Beyond T2 with three-electron density matrices: NF₂⁺ with N–F1 at 1.5 Å, (6e, 5o)

The model geometry is C2v, with these bond lengths in Å: each N–F 1.23. Angle: F1–N–F2 108°. From there N–F1 is set to 1.5 Å, the pieces moving rigidly. H is the Coulomb Hamiltonian of 6 electrons in the 5 natural orbitals of a ¹A′ CASSCF/cc-pVDZ solution, with 9 inner orbitals (9 a′) kept full. This finite model is defined by its integrals in double precision, and its lower bounds say nothing about the continuum.

Orbitals (Cs labels; main atomic weights):
1 (a″): π(N–F2); F2 2p 85%, N 2p 13%
2 (a″): π(N–F1); F1 2p 85%, N 2p 14%
3 (a′): σ(N–F1); F1 2p 60%, N 2p 36%
4 (a′): σ*(N–F1); N 2p 51%, F1 2p 35%
5 (a″): π*(N–F); N 2p 69%, F1 2p 13%

The determinant Φ with occupations |22200⟩ lies at −252.6593 hartree. E is H's lowest singlet eigenvalue, in millihartree (mEh) from there, and −E will be called the correlation energy. How much of the gap that the two-electron conditions leave do the four three-electron conditions close, and which of them matter?

Energy bounds are rounded outwards (lower ones down, upper ones up). The gaps and percentages that follow come from the printed numbers, and are rounded up where marked ≤.

⟨H⟩ is linear in the one- and two-electron density matrices (the moments), so its minimum under conditions that every state obeys is a lower bound, here certified in interval arithmetic. The minimizing moments are called the optimum. With annihilators a, occupations n = a†a and their total N, ⟨B†B⟩ ≥ 0 for any linear combination B of monomials aa (D), a†a† (Q) or a†a (G). For aaa (T1) or a†aa (T2), the three-electron terms cancel in ⟨B†B + BB†⟩ ≥ 0. The moments are spin-invariant, and obey the sum rules ⟨X(N − 6)⟩ = ⟨XS_z⟩ = 0 for X = 1 or a†a.

Full CI (28 ¹A′ functions) gives a state Ψ with the leading weights |22200⟩ 0.913, |21111⟩ 0.035, |22020⟩ 0.027, |20202⟩ 0.014, |02202⟩ 0.0042, |20112⟩ 0.0030. Ψ proves E ≤ −131.6932 and is numerically exact, so a lower bound's gap to that is its own slack. With two-electron moments alone:
conditions | E ≥ | gap | gap over −E | seconds
DQG | −138.53 | 6.8368 | 5.2% | 0.07
DQG+T1 | −137.27 | 5.5768 | 4.2% | 0.09
DQG+T1+T2 | −133.92 | 2.2268 | 1.7% | 0.3

T1 and T2 each ask only that a sum of two squares be positive. With three-electron moments as further unknowns, each square can be held positive alone: ⟨B†B⟩ ≥ 0 for B of type aaa (D3) and a†a†a† (Q3), which add up to T1, and a†aa (E3) and a†a†a (F3), which add up to T2. The sum rules, now also with X = a†a†aa, tie the 20 electron triples to the 15 pairs. The unknowns grow from 106 to 557, and the new conditions are matrices of these sizes, by spatial symmetry.
operators | a′ | a″
D3, Q3, spin 1/2 | 20 | 20
D3, Q3, spin 3/2 | 6 | 4
E3, F3, spin 1/2 | 62 | 63
E3, F3, spin 3/2 | 26 | 24

Each line below adds some of them to DQG+T1+T2. An eigenvalue is the least value of a condition's mean square over B with coefficients of norm 1, and the last column has those below −10⁻⁵ of the conditions left out, at the optimum found. That optimum is uncertified. Its three-electron moments do not enter ⟨H⟩ and need not be unique, so one violated inequality can sometimes be mended at no cost, even where the whole condition cannot.
added | E ≥ | gap over −E | share of the DQG+T1+T2 gap closed | seconds | eigenvalues
D3 and Q3 | −133.85 | 1.6% | 3.1% | 0.6 | E3 −0.012, F3 −0.013
E3 | −131.7443 | 0.039% | 98% | 0.9 | Q3 −0.00069, F3 −0.00091
F3 | −131.6933 | ≤ 0.000076% | 99.996% | 0.7 | –
E3 and F3 | −131.6933 | ≤ 0.000076% | 99.996% | 0.9 | –
all four | −131.6933 | ≤ 0.000076% | 99.996% | 0.9 | –

With D3 and Q3, the optimum violates F3, for example on orbitals 1 [π(N–F2)], 2 [π(N–F1)], 3 [σ(N–F1)], 4 [σ*(N–F1)] and 5 [π*(N–F)]. Take B₁ = a†₄↑a†₅↑a₄↓, B₂ = a†₂↑a†₅↑a₂↓ and B₃ = a†₁↑a†₃↑a₄↓.
rounded mean of | Ψ | optimum
B₁†B₁ = (1−n₄↑)n₄↓(1−n₅↑) = n₄↓ − n₄↑n₄↓ − n₄↓n₅↑ + n₄↑n₄↓n₅↑ | 0.00649 | 0.00533
B₂†B₂ = (1−n₂↑)n₂↓(1−n₅↑) | 0.00060 | 0.00064
B₃†B₃ = (1−n₁↑)(1−n₃↑)n₄↓ | 0.00019 | 0.00007
B₁†B₂ = (1−n₅↑)a†₂↑a†₄↓a₄↑a₂↓ | 0.00193 | 0.00168
B₁†B₃ = n₄↓a†₁↑a†₃↑a₅↑a₄↑ | −0.00030 | −0.00058
B₂†B₃ = a†₂↓a₅↑a₂↑a†₁↑a†₃↑a₄↓ = a†₁↑a†₂↓a†₃↑a₅↑a₄↓a₂↑ | −0.00009 | 0.00001
For B = B₁ − 2B₂ + 3B₃, the last column gives ⟨B†B⟩ = 0.00533 + 4×0.00064 + 9×0.00007 − 4×0.00168 − 6×0.00058 − 12×0.00001 = −0.00180, against 0.00216 in Ψ. T2 lets this pass, because the optimum's ⟨BB†⟩ is about 8.4, which makes up for it. Imposing this 3×3 block alone gains next to nothing.

With E3, the optimum violates F3, for example on orbitals 1 [π(N–F2)], 2 [π(N–F1)], 3 [σ(N–F1)], 4 [σ*(N–F1)] and 5 [π*(N–F)]. Take B₁ = a†₅↑a†₅↓a₃↓, B₂ = a†₁↑a†₁↓a₃↓ and B₃ = a†₂↑a†₂↓a₄↓.
rounded mean of | Ψ | optimum
B₁†B₁ = n₃↓(1−n₅↑)(1−n₅↓) = n₃↓ − n₃↓n₅↑ − n₃↓n₅↓ + n₃↓n₅↑n₅↓ | 0.91345 | 0.91328
B₂†B₂ = (1−n₁↑)(1−n₁↓)n₃↓ | 0.00426 | 0.00436
B₃†B₃ = (1−n₂↑)(1−n₂↓)n₄↓ | 0.00255 | 0.00251
B₁†B₂ = n₃↓a†₁↑a†₁↓a₅↓a₅↑ | −0.06224 | −0.06270
B₁†B₃ = a†₃↓a₅↓a₅↑a†₂↑a†₂↓a₄↓ = a†₂↑a†₂↓a†₃↓a₅↓a₅↑a₄↓ | 0.03732 | 0.03672
B₂†B₃ = a†₃↓a₁↓a₁↑a†₂↑a†₂↓a₄↓ = a†₂↑a†₂↓a†₃↓a₄↓a₁↓a₁↑ | −0.00263 | −0.00194
For B = B₁ + 11B₂ − 5B₃, the last column gives ⟨B†B⟩ = 0.91328 + 121×0.00436 + 25×0.00251 − 22×0.06270 − 10×0.03672 + 110×0.00194 = −0.02961, against 0.03948 in Ψ. T2 lets this pass, because the optimum's ⟨BB†⟩ is about 29, which makes up for it. Imposing this 3×3 block alone gives E ≥ −131.7409, closing 6.7% of the gap of that rung.

The optima can be compared with Ψ. In this selection, n with no arrow counts both spins, and S is an orbital's spin.
rounded mean of | Ψ | all four | DQG+T1+T2 | DQG
n₁ | 1.991 | 1.991 | 1.991 | 1.991
n₂ | 1.927 | 1.927 | 1.917 | 1.912
n₃ | 1.903 | 1.903 | 1.897 | 1.889
n₄ | 0.098 | 0.098 | 0.103 | 0.114
n₅ | 0.082 | 0.082 | 0.092 | 0.095
a†₄↑a†₄↓a₃↓a₃↑ | −0.160 | −0.160 | −0.162 | −0.174
a†₅↑a†₅↓a₂↓a₂↑ | −0.116 | −0.116 | −0.119 | −0.128
a†₅↑a†₅↓a₁↓a₁↑ | −0.064 | −0.064 | −0.064 | −0.066
S₃·S₄ | −0.027 | −0.027 | −0.027 | −0.031
S₂·S₅ | −0.026 | −0.026 | −0.029 | −0.029

So −131.6933 ≤ E ≤ −131.6932. The three-electron conditions close the gap to 0.0001 mEh, for 3.0 times the run time.